Where the heavier nuclei go in HeH₅⁶⁺ as a piece of the face-centred cubic lattice

Sites 1–6 are fixed at (0,0,0), (1,0,1), (2,0,0), (2,1,1), (3,0,1) and (4,1,1), in units of 0.9/√2. Arrangement I has He on 1; II has He on 2; III has He on 3. The other sites hold protons. An electron in ℝ³ has H = −½Δ − Σ Zᵢ/rᵢ in atomic units, Zᵢ being the 6 charges and rᵢ its distances to them. How do I, II and III rank by the ground energy E, and by E + U with the nuclear repulsion U?

Bounds are rounded outwards (lower ones down, upper ones up). Differences and the percentage come from the printed bounds.

First, each one's point group, its repulsion, and the upper bound from an atomic orbital exp(−Zᵢrᵢ) on the best site:
I (C₁): U = 8/0.9 + 4/√1.62 + 3/√2.43 + 3/√4.05 + 2/2.7 is in [16.187539, 16.187540]. Site 1 feels the potential 1/0.9 + 1/1.27 + 1/1.56 + 1/2.01 + 1/2.7 ≈ 3.41, and gives E ≤ −5.29.
II (C₁): U = 10/0.9 + 4/√1.62 + 2/√2.43 + 3/√4.05 + 1/2.7 is in [17.397890, 17.397891]. Site 2 feels the potential 3/0.9 + 1/1.27 + 1/2.01 ≈ 4.62, and gives E ≤ −6.34.
III (C₁): U = 10/0.9 + 4/√1.62 + 3/√2.43 + 2/√4.05 + 1/2.7 is in [17.542487, 17.542488]. Site 3 feels the potential 3/0.9 + 1/1.27 + 1/1.56 ≈ 4.76, and gives E ≤ −6.48.

By Lieb's monotonicity theorem, E can't fall if none of the 15 distances shrinks. No matching of equal nuclei does that for any two of I, II and III.

Write E = −k²/2. Relative to −½Δ + k²/2, each k/rᵢ has the eigenvalue 1/n on the nth shell of Sturmians (hydrogen orbitals with exponent k) about its site. Raising these to 1/(N+1) past shell N can only strengthen the attraction, and dropping them only weaken it, so finite matrices enclose E (Birman–Schwinger). The table has these enclosures, and how many of the 3 pairs they order.
N | I | II | III | by E | by E+U | time
2 | [−7.14, −4.63] | [−7.58, −5.21] | [−7.63, −5.31] | 0 | 0 | 0.1 s
4 | [−6.29, −5.96] | [−6.93, −6.57] | [−7.04, −6.73] | 2 | 2 | 0.2 s
6 | [−6.221, −6.149] | [−6.861, −6.776] | [−6.981, −6.912] | 3 | 2 | 0.5 s
8 | [−6.208, −6.177] | [−6.846, −6.809] | [−6.968, −6.937] | 3 | 2 | 2.6 s

N = 8 leaves open II/III in E + U. The ground state is invariant under its point group, and the same shells give a floor ρ under the second invariant level. So an invariant Gaussian trial function with variance σ² has Temple's E ≥ ⟨H⟩ − σ²/(ρ − ⟨H⟩).
II: 678 functions (29 s) give E ≤ ⟨H⟩ ≤ −6.8323730 and σ² ≤ 0.000149; with ρ = −4.96, E(II) ≥ −6.8323730 − 0.000149/1.872373 ≥ −6.832453.
III: 678 functions (34 s) give E ≤ ⟨H⟩ ≤ −6.9562451 and σ² ≤ 0.000151; with ρ = −4.72, E(III) ≥ −6.9562451 − 0.000151/2.2362451 ≥ −6.956313.

With the best bounds above, the differences in E are II − III in [0.12379, 0.12394] and I − II in [0.624, 0.656]. So III < II < I. The widest enclosure is 4.1% of the least difference between III and I, 0.7482451. The differences in E + U are II − I in [0.554, 0.586] and III − II in [0.02065, 0.02081]. So I < II < III.